Pairing of 16 active neutrons in the orbits above ¹⁰⁰Sn: quasi-spin bounds

Above a frozen core, the model keeps five levels (d5/2, g7/2, s1/2, d3/2, h11/2) at ε = 0, 0.2, 2.4, 2.6, 3 MeV, with room for Ω = 3, 4, 1, 2, 6 time-reversed pairs. All 16 neutrons are paired (seniority 0). With p_j pairs in level j, and S₊ = Σ S_j₊ creating a pair in any state,
H = 0.4 p₂ + 4.8 p₃ + 5.2 p₄ + 6 p₅ − G S₊S₋, G = 0.5 MeV.
Bound the lowest energy E in this sector.

Bounds are rounded outwards (lower ones down, upper ones up), and the terms that go into them to the safe side. Gaps come from the printed numbers, unless stated otherwise.

The levels are quasi-spins 3/2, 2, 1/2, 1, 3, with S_j₊S_j₋ = p_j(Ω_j − p_j + 1). The Fermi sea p = (3, 4, 1, 0, 0) gives E ≤ 6.4 − 0.5·(3·1 + 4·1 + 1·1) = 2.4. The total quasi-spin is ≤ 8, so its Casimir gives S₊S₋ ≤ 8·9 = 72 and E ≥ 6.4 − 0.5·72 = −29.6. The state φ that attains 72 fills each level to 1/2, and has energy (1/2)·52.8 − 36 ≤ −9.60.

Cauchy–Schwarz. With weights w = 0.2, 0.24, 0.1, 0.14, 0.32 of sum 1, S₊S₋ ≤ Σ S_j₊S_j₋/w_j, so H ≥ Σ f_j(p_j) with convex f_j:
f₁ = −(0.5/0.2) p(4 − p), increments −7.50, −2.50, 2.50
f₂ = 0.4 p − (0.5/0.24) p(5 − p), increments −7.93, −3.77, 0.40, 4.57
f₃ = 4.8 p − (0.5/0.1) p(2 − p), increments −0.20
f₄ = 5.2 p − (0.5/0.14) p(3 − p), increments −1.94, 5.20
f₅ = 6 p − (0.5/0.32) p(7 − p), increments −3.38, −0.25, 2.88, 6.00, 9.13, 12.25
The 8 smallest increments end at −0.20 (next: 0.40) and give p = (2, 2, 1, 1, 2), so E ≥ −10 − 11.7 − 0.2 − 1.943 − 3.625 ≥ −27.47.

Schur complement. The state φ draws 8 of 16 places without replacement, so its energy variance is (8·8/15)·[293.76/16 − (52.8/16)²] ≤ 31.872. Orthogonal to φ the quasi-spin is ≤ 7, so S₊S₋ ≤ 7·8 and H ≥ 6.4 − 0.5·56 = −21.6. The lower root of (−9.6 − E)(−21.6 − E) = 31.872 gives E ≥ −23.84.

Barta. No off-diagonal element of H is positive, so E is at least the least local energy Hψ/ψ of any ψ > 0. With the amplitude Π x_j^p_j on each placement of the 8 pairs, Hψ/ψ = Σ 2ε_j p_j − G[8 + (Σ p_j/x_j)(Σ (Ω_j − p_j) x_j)]. For x = 1, 1, 0.62, 0.58, 0.51, the five lowest of the 110 fillings p and the highest are
(3, 4, 0, 0, 1): 7.6 − 0.5·(8 + 8.961·4.33) ≥ −15.81
(3, 4, 0, 1, 0): 6.8 − 0.5·(8 + 8.725·4.26) ≥ −15.79
(3, 4, 1, 0, 0): 6.4 − 0.5·(8 + 8.613·4.22) ≥ −15.78
(0, 0, 0, 2, 6): 46.4 − 0.5·(8 + 15.213·7.62) ≥ −15.57
(0, 0, 1, 1, 6): 46 − 0.5·(8 + 15.102·7.58) ≥ −15.24
(0, 4, 1, 2, 1): 22.8 − 0.5·(8 + 11.022·5.55) ≥ −11.79
So E ≥ −15.81.

Two-level pieces. Write H as a sum of four pieces, each with one step of the spectrum and a share of G, so that E is at least the sum of their minima. With q pairs above level k, a piece is tridiagonal in q, for two quasi-spins that Perron–Frobenius makes maximal.
k | piece | quasi-spins | q | lowest ≥
1 | 0.4 q − 0.02 S₊S₋ | 3/2, 13/2 | 5 to 8 | 0.887
2 | 4.4 q − 0.38 S₊S₋ | 7/2, 9/2 | 1 to 8 | −10.903
3 | 0.4 q − 0.035 S₊S₋ | 4, 4 | 0 to 8 | −1.226
4 | 0.8 q − 0.065 S₊S₋ | 5, 3 | 0 to 6 | −2.889
Piece 1 has diagonal (1.04, 1.36, 1.76, 2.24) and off-diagonal −0.02·(12, 14, 12). Shifted by −0.887, its pivots are 0.153, 0.0965, 0.0608, 0.41 > 0.
Piece 2 has diagonal (−1.68, −1.84, −0.48, 2.4, 6.8, 12.72, 20.16, 29.12) and off-diagonal −0.38·(√112, √252, √360, 20, √360, √252, √112). Shifted by 10.903, its pivots are 9.22, 7.31, 5.44, 3.76, 2.32, 1.24, 1.67, 30 > 0.
Piece 4 has diagonal (−1.56, −1.41, −1, −0.33, 0.6, 1.79, 3.24) and off-diagonal −0.065·(12, √280, √360, √360, √280, 12). Shifted by 2.889, its pivots are 1.33, 1.02, 0.731, 0.477, 0.301, 0.746, 5.3 > 0.
Summing all four, E ≥ −14.14.

The projected BCS state (S₁₊ + 0.95 S₂₊ + 0.54 S₃₊ + 0.51 S₄₊ + 0.46 S₅₊)⁸|0⟩/8! has a squared norm of about 39.6, the t⁸ coefficient of (1 + t)³ (1 + 0.9025 t)⁴ (1 + 0.2916 t) (1 + 0.2601 t)² (1 + 0.2116 t)⁶. It has ⟨p⟩ ≈ 2.15, 2.77, 0.401, 0.745, 1.93 and, from unrounded values, Σ 2ε_j⟨p_j⟩ ≤ 18.51591 and ⟨S₊S₋⟩ ≥ 64.1692, so E ≤ 18.51591 − 0.5·64.1692 ≤ −13.5686. Barta's least and greatest local energies Hψ/ψ for a converged ψ > 0 (110 components, 20 ms) give −13.5768 ≤ E ≤ −13.5767, with ⟨p⟩ ≈ 2.15, 2.78, 0.397, 0.742, 1.93. That upper bound is a gain of 15.9767 MeV on the sea, of which this projected state misses 0.051%.

The column G = 0.5 gives the gap from each lower bound above to −13.5767, as a share of that gain. The other two use their own gains, and retuned, unrounded bounds.
method | G = 0.125 | G = 0.5 | G = 2 | time
Casimir | 965% | 100% | 17% | <1 ms
Cauchy–Schwarz | 235% | 87% | 55% | 40 ms
Schur | 915% | 64% | 1.1% | <1 ms
Barta | 136% | 14% | 0.64% | 20 ms
two-level pieces | 87% | 3.5% | 0.13% | 60 ms